Lower bounds from smaller clusters, for d μ⁺ e⁻ e⁻

Four point charges move in continuous three-dimensional space, with H = Σ pᵢ²/2mᵢ + Σᵢ<ⱼ qᵢqⱼ/rᵢⱼ and ħ = 1. Particles 1 to 4 are d, μ⁺, e⁻, e⁻, with charges +1, +1, −1, −1 and masses 3670.5, 206.77, 1, 1 in electron masses, so that energies are in hartree. Only Coulomb forces act, and nothing decays. E is the bottom of the spectrum, at zero total momentum, with identical particles symmetric in space. Labels such as 13 name groups of particles. Bound E by splitting H.

Bounds are rounded outwards (lower ones down, upper ones up). Gaps, and percentages of them, come from the printed numbers.

If H is split into pieces, E is at least the sum of their ground energies. An attraction −g/r with kinetic energy νk²/2, where the momentum k is conjugate to the separation, has the ground energy −g²/(2ν). An isolated pair has ν = 1/mᵢ + 1/mⱼ:
attracting pairs | g | ν | energy alone
13, 14 | 1 | 1/3670.5 + 1 | −0.4999
23, 24 | 1 | 1/206.77 + 1 | −0.4976

Drop the repulsions (12, 34) and divide each particle's kinetic energy equally among its attractions. Rounded down, the pairs get ν₁₃ = ν₁₄ = 0.5001; ν₂₃ = ν₂₄ = 0.5024, so E ≥ −½[2 × 1/0.5001 + 2 × 1/0.5024] ≥ −3.9901. Tuning the shares was found to gain under 1%.

At zero total momentum p₁ can be eliminated, and any combination Σcₙpₙ with cⱼ − cᵢ = 1 (and c₁ = 0) is conjugate to the separation of i and j. A semidefinite program picks
k₁₃ = 0.047p₂ + p₃ + 0.023p₄, ν₁₃ = 0.525
k₁₄ = 0.047p₂ + 0.023p₃ + p₄, ν₁₄ = 0.525
k₂₃ = −0.051p₂ + 0.949p₃ − 0.024p₄, ν₂₃ = 0.526
k₂₄ = −0.051p₂ − 0.024p₃ + 0.949p₄, ν₂₄ = 0.526
To four decimals, Σνk² is 0.0051p₂² + 0.9993p₃² + 0.9993p₄² + 0.0009p₂·p₃ + 0.0009p₂·p₄ + 0.0004p₃·p₄, and twice the kinetic energy is 0.0051p₂² + 1.0003p₃² + 1.0003p₄² + 0.0005p₂·p₃ + 0.0005p₂·p₄ + 0.0005p₃·p₄. Unrounded, the latter minus the former is positive semidefinite. So E ≥ −½[2 × 1/0.525 + 2 × 1/0.526] ≥ −3.8060.

A triple can also keep part of a repulsion. Each takes a positive part of the kinetic form, which fixes its three ν (rounded here, with their shares of the isolated values; the rest of each is spent in triples that lack that pair). Its energy is at least inf (hφ)/φ for its Hamiltonian h and any φ > 0 (Barta). Here log φ is a polynomial of 255 terms in compactified distances, and Bernstein expansions verify the infimum. With optimized shares:
134: potential −0.47/r₁₃ − 0.47/r₁₄ + 0.51/r₃₄, with ν₁₃ = 0.2762 (28%), ν₁₄ = 0.2762 (28%), ν₃₄ = 0.4571 (23%). Its pair 13 alone would have −0.3999, and the triple is above −0.40453.
234: potential −0.45/r₂₃ − 0.45/r₂₄ + 0.49/r₃₄, with ν₂₃ = 0.2652 (26%), ν₂₄ = 0.2652 (26%), ν₃₄ = 0.4763 (24%). Its pair 23 alone would have −0.3818, and the triple is above −0.38640.
123 (and likewise 124): potential −0.53/r₁₃ − 0.55/r₂₃ + 0.5/r₁₂, with ν₁₃ = 0.4943 (49%), ν₂₃ = 0.5008 (50%), ν₁₂ < 0.0001. Its pair 23 alone would have −0.3020, and the triple is above −0.37735.
So E ≥ −0.40453 − 0.38640 − 2 × 0.37735 ≥ −1.5457.

Alternatively, keep all six forces. At each distance R of its nuclei, a hydrogen molecule's electrons lie above the clamped curve W(R), which includes 1/R and is bounded below separately. Let −ε(s) be the resulting lower bound on the nuclear motion sk²/2 + W, so that ε(0) = 1.1746. Let 3 and 4 play the molecule's electrons, with an inverse mass of at least a = 1, and keep only the relative motion of 1 and 2, whose inverse masses, rounded down, add up to ν = 0.0051084. Scaling gives s = ν/a ≥ 0.0051, and E ≥ −ε/a = −1.1535/1 ≥ −1.1535.

From above, 200 correlated Gaussians give E ≤ −1.1507, in ball arithmetic. Relative to that energy:
pieces | E ≥ | gap | seconds
pairs, equal shares | −3.9901 | 247% | –
pairs, mixed momenta | −3.8060 | 231% | 0.02
triples | −1.5457 | 34% | 69
one hydrogen molecule | −1.1535 | 0.24% | –
Thus −1.1535 ≤ E ≤ −1.1507, from the row for one hydrogen molecule. Triples close 85% of the gap that pairs leave.

The rest is uncertified. The triples' own trial energies add up to −1.5238, so up to about 5.5% of their gap comes from bounding them, and the rest from the splitting. In the Gaussian state the repulsion is 0.683 (12) and 0.570 (34), or 47% of the pairs' gap of 2.6553. Each triple's mean in that state exceeds its bound. The last column is the loss, relative to |E|, of the best splitting without that triple and its copies.
triple | mean | excess, over all copies | loss without it
134 | −0.24548 | 0.15905 | 19%
234 | −0.23267 | 0.15373 | 19%
123 (×2) | −0.33628 | 0.08214 | 107%

The relaxations' optimal ⟨1/r⟩, beside the Gaussian state's:
pairs | coupling | pairs' optimum | triples' optimum | Gaussians
12 | +1 | dropped | 0.57 | 0.683
13, 14 | −1 | 1.90 | 0.95 | 0.890
23, 24 | −1 | 1.90 | 0.95 | 0.887
34 | +1 | dropped | 0.18 | 0.570